Error bounds on the As–As midpoint density in As₂

As₂ has a bond of 2.10 Å along z. Ĥ is the Coulomb Hamiltonian of 10 electrons (56 more are frozen) in 8 orbitals: 7σg² 7σu² 8σg² 4πu⁴ of Hartree–Fock (RHF) in cc-pVTZ, and the span of their 3 most occupied MP2 natural virtuals. Its rounded integrals define a finite-basis problem, not the continuum one. Energies are in mEh, with totals counted from E(RHF) = −4468.493 Eh. The Fock levels are 7σg −860, 7σu −608, 8σg −379, 4πu −341, 4πg 52 and 8σu 312. Percentages are uncertified weights of vectors in excitations i → a of the RHF determinant (only the largest are listed).

ψ is the lowest of 176 ¹Ag states (in D₂h), and A is the As–As midpoint density, the density of all electrons halfway between those nuclei (in a₀⁻³). Operators are projected on these states. Enclose ⟨A⟩ in ψ from the means E, a and standard deviations σ, Δ of Ĥ, A in trial states φ: configuration interaction truncated by excitation rank. A sharp floor under the second level may be used. Bounds are rounded outwards. Widths are taken from the printed bounds; other table entries, intermediate steps and diagnostics use unrounded values.

As an exception, ratios quoted in the text come from the printed numbers. Bounds on sin θ are rounded up, and the worst-case cos θ down.

The one-electron matrix of A has the rounded eigenvalues 0 (×7), 0.0657, and the frozen electrons add 0.0079. Filling the unrounded ones from either end with 5 pairs gives A₋ = 0.007 ≤ A ≤ A₊ = 0.14. Shell by shell, RHF gives 0.00789 (frozen electrons) + 2×0.03607 (7σg) + 2×0.02963 (8σg) ≈ 0.1393. The determinant is an eigenstate of A, with Δ = 0, and its σ² = 289² is 38% 4πu² → 4πg², 29% 8σg 4πu → 4πg 8σu and 8.1% 7σg 4πu → 4πg 8σu. The second ¹Ag level (94% 4πu² → 4πg²), rounded down, is β = 174. A verified Cholesky factorization of Ĥ − β plus a rank-one term proves that only ψ lies below it (this step needs the whole matrix, and is not timed below).

Write ψ = φ cos θ + χ sin θ, with χ ⊥ φ. Any admixture of levels above β adds to the spread of φ's energy, so (Temple, Eckart) tan θ ≤ σ/(β − E), which for CISD is 113.2/(174 + 80.5): at worst, sin θ = 0.4065 and cos θ = 0.9136. If B ⪰ 0 has mean b in φ, Cauchy–Schwarz gives ⟨B⟩ ≥ ⟨ψ|B|φ⟩²/b ≥ (b cos θ − Δ sin θ)²/b for a positive bracket (Weinhold). Here a = 0.1382 and Δ = 0.009504. For B = A − 0.007 the bracket is 0.1312×0.9136 − 0.009504×0.4065 = 0.1160, so ⟨A⟩ ≥ 0.007 + 0.1160²/0.1312 ≈ 0.109. For B = 0.14 − A the bracket is 0.0018×0.9136 − 0.009504×0.4065 = −0.0022, which adds nothing to A₊.

The same steps for each trial state, with the milliseconds taken to find it, give:
φ | dimension | ms | E | σ | a | Δ | sin θ ≤ | lower | upper
RHF | 1 | <0.1 | 0.0 | 289 | 0.1393 | 0 | 0.858 | 0.042 | A₊
CISD | 30 | 0.4 | −80.5 | 113 | 0.1382 | 0.00950 | 0.407 | 0.109 | A₊
CISDT | 63 | 0.7 | −81.7 | 103 | 0.1382 | 0.00957 | 0.374 | 0.113 | A₊
CISDTQ | 137 | 2 | −89.0 | 23.9 | 0.1378 | 0.0109 | 0.0905 | 0.1347 | 0.1394
CISDTQ5 | 163 | 2 | −89.1 | 17.5 | 0.1378 | 0.0110 | 0.0664 | 0.1357 | 0.1391

The RHF value, 0.13931, is first excluded by CISDTQ5, and that proves that correlation in this space lowers ⟨A⟩ by 0.0002 to 0.0037 a₀⁻³. The width at CISDTQ5 is 2.2 times 0.00152, the distance from RHF's 0.13931 to the uncertified true 0.13779.

Diagonalization (uncertified) gives E₀ = −89.28 and ⟨A⟩ = 0.13779, and locates the slack. For some of the trial states, the table compares the bound on sin θ that an exact E₀ would allow with the true value, and then shows what the error χ is made of and how much it changes ⟨A⟩:
φ | E − E₀ | Eckart's √((E − E₀)/(β − E₀)) | true sin θ | χ | unsigned cosine of χ and (A − a)φ | linear term, sin 2θ ⟨χ, Aφ⟩ | ⟨A⟩ − a
CISD | 8.8 | 0.19 | 0.088 | 75% quadruples | 0.096 | −0.00016 | −0.00039
CISDT | 7.6 | 0.17 | 0.083 | 85% quadruples | 0.095 | −0.00015 | −0.00037
CISDTQ | 0.29 | 0.033 | 0.013 | 61% 6-fold excitations | 0.074 | −2.0×10⁻⁵ | −3.2×10⁻⁵
CISDTQ5 | 0.17 | 0.026 | 0.010 | 96% 6-fold excitations | 0.067 | −1.5×10⁻⁵ | −2.4×10⁻⁵

At CISDT, the bound on sin θ is 4.5 times the truth: it allows for an error only 263 above E₀, while the root-mean-square excitation is 1240. For CISDT, (A − a)φ is 98% doubles and χ mainly quadruples, and taking the two as parallel overstates the linear term 11-fold.

With CISDTQ5's sin θ ≤ 0.0664, other observables are bounded too:
observable | range | RHF | a | Δ | lower | upper
occupation of 4πg, the number of electrons in that shell | [0, 4] | 0 | 0.20 | 0.600 | 0.12 | 0.30
quadrupole moment Θ_zz, ½Σq(3z² − r²) over all charges q, about the centre of nuclear charge (in ea₀²) | [−23, 25.7] | 1.1 | 0.9 | 7.37 | −0.2 | 2.0

Varying As–As, with new orbitals, CISDTQ5 gives:
As–As | β − E | σ | sin θ ≤ | range | a | Δ | lower | upper
1.80 Å | 404 | 9.40 | 0.0233 | [0.035, 0.214] | 0.2125 | 0.0110 | 0.2119 | 0.2131
2.10 Å | 263 | 17.5 | 0.0664 | [0.007, 0.14] | 0.1378 | 0.0110 | 0.1357 | 0.1391
2.50 Å | 146 | 34.7 | 0.231 | [0.0012, 0.0789] | 0.0770 | 0.00955 | 0.0687 | A₊
2.80 Å | 102 | 49.8 | 0.438 | [0.0003, 0.0523] | 0.0500 | 0.00869 | 0.0339 | A₊
3.40 Å | 89 | 67.2 | 0.602 | [0, 0.0238] | 0.0201 | 0.00694 | 0.0070 | A₊

So ⟨A⟩ falls at each step from 1.80 Å to 3.40 Å.